The lowest Fᵉ level of three bosons on a centre of charge 4, by projecting the repulsion

Three identical spinless bosons of unit mass and charge −1 move around a fixed charge Z = 4. In the continuum and in atomic units, H = Σᵢ(pᵢ²/2 − 4/rᵢ) + Σᵢ<ⱼ 1/rᵢⱼ. The sector Fᵉ has L = 3 and even parity, with multiplets at E₁ ≤ E₂ ≤ …. Enclose E₁.

Bounds and ranges are rounded outwards (lower ends down, upper ends up), with the blocks' levels rounded down. The shares kept and each step's gap come from the printed numbers.

Without repulsion the orbitals lie at −8/n², and Fᵉ begins with 1s2p4f at −10.5; 1s2p5f at −10.32. So E₁ ≥ −10.5. As Z → ∞ the lowest level becomes 1s2p4f. The hydrogenic Slater integrals of 1s2p4f, in units of Z, are F⁰ = 59/243, G¹ = 112/2187 for 1s2p; F⁰ = 122069/1953125, G³ = 704/48828125 for 1s4f; F⁰ = 14713/236196, F² = 4085/413343, G² = 4784/1594323, G⁴ = 1040/531441 for 2p4f.

For a projector P on pair functions, Cauchy–Schwarz gives 1/r₁₂ ≥ P(P r₁₂ P)⁻¹P (Bazley). With a single function this replaces ⟨1/r₁₂⟩ by 1/⟨r₁₂⟩. At Z = 4 the three pairs of 1s2p4f Fᵉ are:
pair | number | ⟨1/r₁₂⟩ | ⟨r₁₂⟩ | share kept
1s2p P° | 1 | F⁰ + G¹/3 = 1.039 | 1.277 | 75%
1s4f F° | 1 | F⁰ + G³/7 = 0.2500 | 4.516 | 89%
2p4f Fᵉ | 1 | F⁰ − F²/5 − 3G²/35 + G⁴/21 = 0.2406 | 4.685 | 89%
Summed over pairs, that keeps 1.22 of a repulsion of 1.53.

Let P cover all pairs from 1s, 2p, 4f, so that a boson outside this set feels no repulsion. Lower all omitted orbitals of each l to the first of them, written for instance ≥3d (Fox). This comparison Hamiltonian splits into blocks. The inner block, with all three in the set, has one state, at −9.2821. The others have infinitely degenerate levels. Here are the lowest few, one for each symmetry of the core, which is named by its largest component:
1s + ≥3d, ≥3d: −8.0000 − 8/9 − 8/9 ≥ −9.7778
1s2p P° + ≥5f: −9.2170 − 8/25 ≥ −9.5370
1s4f F° + ≥3p: −8.2786 − 8/9 ≥ −9.1675
The first undercuts −9.2821, so E₁ ≥ −9.7778.

Next we add hydrogenic shells or compact orbitals r^(l+j) exp(−3.2r), j = 0, 1, …, whose one-boson levels are also replaced by lower bounds. Compact (1,1) means one s and one p in all. At each step E₁ lies above the lesser of the two block columns, and below full CI in the same orbitals, all verified in interval arithmetic. Gaps are relative to 1.2622, the best CI energy's rise above −10.5, and times leave out the integrals and the other moves.
step | added | states | inner block's lowest level | lowest other block | CI | gap | seconds | other moves tried, and their gaps
1 | 1s, 2p, 4f | 1 | −9.2821 | 1s + ≥3d, ≥3d at −9.7778 | −8.9699 | 64% | 0.09 | –
2 | 3d, 5f–6f | 38 | −9.3425 | P° + ≥7f at −9.3784 | −9.0871 | 23% | 0.05 | –
3 | compact (1,1) | 62 | −9.3042 | P° + ≥7f at −9.3391 | −9.1781 | 13% | 0.05 | 7f: 20%
4 | compact (2,2,1) | 159 | −9.2577 | P° + ≥7f at −9.2923 | −9.2201 | 5.7% | 0.09 | 7f: 10%
5 | 7f | 229 | −9.2577 | P° + ≥8f at −9.2540 | −9.2202 | 3.0% | 0.1 | compact (3,3,2,1): 4.2%
6 | compact (3,3,2,1) | 559 | −9.2508 | P° + ≥8f at −9.2469 | −9.2320 | 1.5% | 0.1 | 3p, 8f: 1.5%
7 | compact (5,4,3,2) | 1158 | −9.2470 | P° + ≥8f at −9.2430 | −9.2363 | 0.85% | 0.2 | 3p, 8f: 1.0%
8 | compact (7,6,5,4,3) | 4941 | −9.2438 | P° + ≥8f at −9.2402 | −9.2378 | 0.48% | 0.6 | 3p, 8f: 0.74%
9 | 3p, 8f | 6105 | −9.2438 | P° + ≥9f at −9.2140 | −9.2378 | 0.48% | 0.9 | –
Step 2 moves the limiting block's ≥3d to ≥4d for two bosons, worth 8(1/9 − 1/16 + 1/9 − 1/16) = 0.778, and the bound, now set by P° + ≥7f, gains 0.3994. Step 5 moves the limiting block's ≥7f to ≥8f, worth 8(1/49 − 1/64) = 0.0383, and the bound, now set by the inner block, gains 0.0346. Thus −9.2438 ≤ E₁ ≤ −9.2378, from step 9.

These diagnostics are uncertified, and use unrounded values. The last CI state's repulsion of 0.999 comes mainly from the pair symmetries below. The fourth column is the share that the projection misses in each step's own CI state. The last is how far the lowest inner level, whichever state that then is, falls if this symmetry's repulsion is dropped.
symmetry | pairs | repulsion | missed at steps 1–9 | fall
P° | 1.00 | 0.744 | 25%, 24%, 5.0%, 2.1%, 2.1%, 1.3%, 0.93%, 0.59%, 0.58% | 0.883
F° | 1.00 | 0.129 | 11%, 0.16%, 0.15%, 0.14%, 0.14%, 0.12%, 0.12%, 0.075%, 0.075% | 0.163
Fᵉ | 1.00 | 0.126 | 11%, 0.84%, 0.99%, 1.1%, 1.1%, 1.1%, 1.2%, 0.88%, 0.88% | 0.153
In all 0.0056 is missed, 78% of it in P° pairs, against a last gap of 0.0060. Traces aside, the CI state (in brackets, the inner block's) has 1.000 (1.000) s, 1.000 (1.000) p and 1.000 (1.000) f bosons, and in unscreened orbitals it includes 50% (50%) 1s2p5f, 34% (35%) 1s2p4f, 5.5% (5.1%) 1s2p6f and 5.1% (4.9%) 1s3p5f.

A core with L = 0 and even parity can't couple with a free boson to Fᵉ. The Fᵉ continuum starts at the lowest P° level of two bosons, which a separate calculation puts in [−9.1108, −9.1107]. So E₁ is bound by 0.1270 to 0.1331. With the inner block's next level in place of its lowest, the lower bound on E₂ first clears −9.2378 at step 9, with −9.2140, which proves E₂ − E₁ ≥ 0.0238.

Beyond first order, Δ = E₁ + (21/32)Z² − 0.38252Z lies in [−0.2739, −0.2678]. Projection and CI at other charges give:
Z = 6 (1s, 2p–3p, 3d, 4f–7f + 25 compact): E₁ in [−21.613, −21.599], Δ in [−0.284, −0.269]
Z = 10 (1s, 2p–5p, 4f–7f + 25 compact): E₁ in [−62.102, −62.070], Δ in [−0.303, −0.270]